The spin of four strongly repelling electrons on a seven-site cluster with 12 bonds

The seven sites have one orbital each, and the 12 bonds are 1–2–3–4–5–6, 1–5, 2–5, 2–6, 2–7, 3–5, 3–7 and 5–7. The Hamiltonian is H = −t Σ hᵢⱼ + U Σ nᵢ↑nᵢ↓, where hᵢⱼ = Σσ (c†ᵢσ cⱼσ + h.c.) hops along a bond. Here t = 1, so energies are in units of t.

This finite Hubbard model holds four electrons, and E(S) is its lowest energy with total spin S. Which spin does the ground state have at large U, and from which U on can that be proved?

Each U that suffices for the proof is rounded up, as are bounds marked ≤. Ratios come from the printed numbers.

The one-electron levels are −3.85494, −0.79755, −0.18023, 0, 1, 1.66536 and 2.16736. The fully polarized state fills the lowest four, for an energy of −4.8327 at any U. Let T be the hopping, P project on states with no doubly occupied site, and Q = 1 − P. At U = ∞ only PTP is left.

S | multiplets in P | in Q | lowest of T | lowest of PTP
0 | 70 | 126 | −9.3050 | −5.9599
1 | 105 | 105 | −8.6877 | −5.8398
2 | 35 | 0 | −4.8327 | −4.8327

The singlet wins at U = ∞, and since that state feels no repulsion, its energy E* ≈ −5.9599 is an upper bound at every U. For another spin, let γ be the height of PTP above E*, and κ the depth of T below E*, so that Q(H − E*)Q ≥ U − κ. With B = QTP, the Schur complement shows that this spin lies above E* once U > κ + ‖B(PTP − E*)⁻¹B†‖, and more crudely once U > κ + ‖B‖²/γ. For S = 1 the crude value is about 2.7278 + 18.63/0.1201. Keeping all of QHQ gives the exact U at which the spin passes E*. Each value is rounded up and verified (0.04 s in all), and covers every larger U. S = 2 has no states in Q, and stays above E*.

S | κ | γ | ‖B‖² | U that suffices: crude | with the resolvent | with all of QHQ
1 | 2.7278 | 0.1201 | 18.63 | 158 | 121 | 114

So the ground state is a singlet for every U ≥ 114. The crude test asks for 1.39 times that, and the resolvent for 1.06 times. The singlet's own energy is lower at finite U, and an upper bound found at one U holds for all smaller U. Using it in place of E* extends the proof a step at a time.

from U | E(0) ≤ | first other spin to reach it | proved down to U
114 | −6.0931 | 1 | 51.9
51.9 | −6.2426 | 1 | 31.3
31.3 | −6.4093 | 1 | 21
21 | −6.5955 | 1 | 14.8
14.8 | −6.8043 | 1 | 10.7
10.7 | −7.0352 | 1 | 7.64
7.64 | −7.3055 | 1 | 5.3
5.3 | −7.6184 | 1 | 3.58

Together these prove S = 0 for all U ≥ 3.58, where we stop. Uncertified values of E(S) − E*, for the spins that depend on U, are:

U | S = 0 | S = 1
5 | −1.709 | −1.393
10 | −1.128 | −0.885
20 | −0.662 | −0.473
50 | −0.293 | −0.142
100 | −0.151 | −0.015
200 | −0.077 | 0.051
500 | −0.031 | 0.092

Other electron numbers N < 7 go the same way. Near ties at U = ∞ are left undecided.

N | E* | other S | κ | γ | ‖B‖² | U with the resolvent | with all of QHQ
2 | −6.0623 (S = 0) | 1 | −1.4098 | 1.4098 | 0.00 | 0 | 0
3 | −6.1936 (S = 1/2) | 3/2 | −1.3609 | 1.3609 | 0.00 | 0 | 0
5 | −4.9879 (S = 3/2) | 1/2 | 4.4973 | 0.0110 | 22.55 | 1685 | 1678
5 | the same | 5/2 | −1.1552 | 1.1552 | 0.00 | 0 | 0
6 | −2.886 (S = 0 or 1, within 0.01) | – | – | – | – | – | –